Handy–Bessis bounds for a linear rotor in the potential 50 cos θ + 25 cos²θ, with M = 1

A linear rigid rotor at an angle θ to a field has H = J² + V, with V = 50 cos θ + 25 cos²θ, in units of its rotational constant. Its angular momentum about the field is M = 1, and J is not truncated. Bound the lowest level of this sector, E₀.

Bounds, including derived ones, are rounded outwards (lower ones down, upper ones up). Widths and widening factors come from the printed numbers.

Let z = cos θ, with a prime for d/dz. The lowest state has no node, so μₜ = ∫zᵗ Gψ dz, with G = (1 − z²)^(1/2), are the moments of a positive measure. For a test function Gh, (H − E)Gh = GR with
  R = (z² − 1)h″ + 4zh′ + (25z² + 50z + 2 − E)h.
At E = E₀, ∫GRψ dz = 0. Taking h = zᵗ gives
  25μₜ₊₂ + 50μₜ₊₁ + [(t + 1)(t + 2) − E]μₜ − t(t − 1)μₜ₋₂ = 0
With μ₀ = 1, in terms of E and μ₁,
  μ₂ = −0.08 + 0.04E − 2μ₁
  μ₃ = 0.16 − 0.08E + 3.76μ₁ + 0.04Eμ₁
  μ₄ = (−126 + 86E + E² − 4100μ₁ − 100Eμ₁)/625
  μ₅ = (172 − 128E − 4E² + 6470μ₁ + 274Eμ₁ + E²μ₁)/625
  μ₆ = (−5420 + 3994E + 256E² + E³ − 215500μ₁ − 14800Eμ₁ − 150E²μ₁)/15625

Their Hankel matrix must be positive, also when weighted by 1 − z². For instance,
  μ₂ − μ₁² = −0.08 + 0.04E − 2μ₁ − μ₁² ≥ 0
  μ₂μ₄ − μ₃² = (−148 + 102E − 16E² + E³ − 4300μ₁ + 1000Eμ₁ − 50E²μ₁ − 15900μ₁² + 300Eμ₁² − 25E²μ₁²)/15625 ≥ 0
Where that fails, some h has R > 0, which the integral above forbids at E₀. At E = −16.6,
  h = z² + 0.15
  h′ = 2z
  h″ = 2
  R = 25z⁴ + 50z³ + 32.35z² + 7.5z + 0.79
R is positive for −1 < z < 1, with minimum 0.13 at z ≈ −0.828. As h > 0 too, the local energy E + R/h exceeds E, and E₀ > −16.6 (Barta).
At E = −16,
  h = z⁴ − 500z³ + 800z² − 300z + 94
  h′ = 4z³ − 1500z² + 1600z − 300
  h″ = 12z² − 3000z + 1600
  R = 25z⁶ − 12450z⁵ − 4954z⁴ + 14500z³ + 9738z² + 1100z + 92
R is positive for −1 < z < 1, with minimum 15 at z ≈ −0.733. Also h > 0, so E₀ > −16.
At E = −9,
  h = −z² + z + 0.2
  h′ = −2z + 1
  h″ = −2
  R = −25z⁴ − 25z³ + 34z² + 25z + 4.2
R is positive for −1 < z < 1, with minimum 0.23 at z ≈ −0.306. Here h changes sign at z ≈ −0.171. Kept only where h < 0, so that hR < 0, the test function is a trial state of energy below E, so E₀ < −9.
At E = −15.3,
  h = z⁴ + 3z³ − 2z² + 1.1z − 0.17
  h′ = 4z³ + 9z² − 4z + 1.1
  h″ = 12z² + 18z − 4
  R = 25z⁶ + 125z⁵ + 145.3z⁴ + 33.4z³ − 15.85z² − 3.07z + 1.059
R is positive for −1 < z < 1, with minimum 0.020 at z ≈ −0.488. Here h changes sign at z ≈ 0.206, so E₀ < −15.3.
The table has the best bounds found as more moments are used, each with an exactly checked h. Diagonalization guides the search for E. The interval's width is relative to the first excitation energy in this sector, E₁ − E₀ ≈ 13.6.

moments up to | matrix size | E₀ | width | seconds
z² | 2 | [−23.1, 77.7] | 7.4 | 0.02
z⁴ | 3 | [−16.4, −10.6] | 0.43 | 0.02
z⁶ | 4 | [−15.94, −15.38] | 0.041 | 0.02
z⁸ | 5 | [−15.673, −15.657] | 0.0012 | 0.03
z¹⁰ | 6 | [−15.66367, −15.6628] | 6.4×10⁻⁵ | 0.04
z¹² | 7 | [−15.663444, −15.663387] | 4.2×10⁻⁶ | 0.04
z¹⁴ | 8 | [−15.6634129, −15.6634113] | 1.2×10⁻⁷ | 0.05

With moments up to z⁶: leaving out the matrix weighted by 1 − z² widens the interval to [−15.99, −15.1], by a factor of 1.6.

E₀ is concave in the coefficient of z in V, with slope ⟨z⟩. The same method gives E₀ ≥ −14.295051 at 48 and E₀ ≥ −17.052927 at 52. The chords to E₀ ≤ −15.6634113 at 50 put ⟨z⟩ in [−0.695, −0.684], and diagonalization gives −0.690.

Let E* be the lowest level for M = 2. With test functions (1 − z²) h,
  R = (z² − 1)h″ + 6zh′ + (25z² + 50z + 6 − E)h
  25μₜ₊₂ + 50μₜ₊₁ + [(t + 2)(t + 3) − E]μₜ − t(t − 1)μₜ₋₂ = 0
  μ₂ = −0.24 + 0.04E − 2μ₁
  μ₃ = 0.48 − 0.08E + 3.52μ₁ + 0.04Eμ₁
  μ₄ = (−430 + 74E + E² − 3400μ₁ − 100Eμ₁)/625
At E = −8.9,
  h = z⁴ − 50z³ + 80z² − 36z + 12
  h′ = 4z³ − 150z² + 160z − 36
  h″ = 12z² − 300z + 160
  R = 25z⁶ − 1200z⁵ − 449.1z⁴ + 1155z³ + 800z² + 147.6z + 18.8
R is positive for −1 < z < 1, with minimum 4.4 at z ≈ −0.633. Also h > 0, so E* > −8.9.
At E = −8,
  h = z⁴ + 3z³ − 2z² + 1.5z − 0.25
  h′ = 4z³ + 9z² − 4z + 1.5
  h″ = 12z² + 18z − 4
  R = 25z⁶ + 125z⁵ + 150z⁴ + 51.5z³ + 0.75z² − 0.5z + 0.5
R is positive for −1 < z < 1, with minimum 0.18 at z ≈ −0.387. Here h changes sign at z ≈ 0.204, so E* < −8.
Moments up to z¹⁴ put E* in [−8.5059584, −8.5059573], and E* − E₀ in [7.1574529, 7.1574556].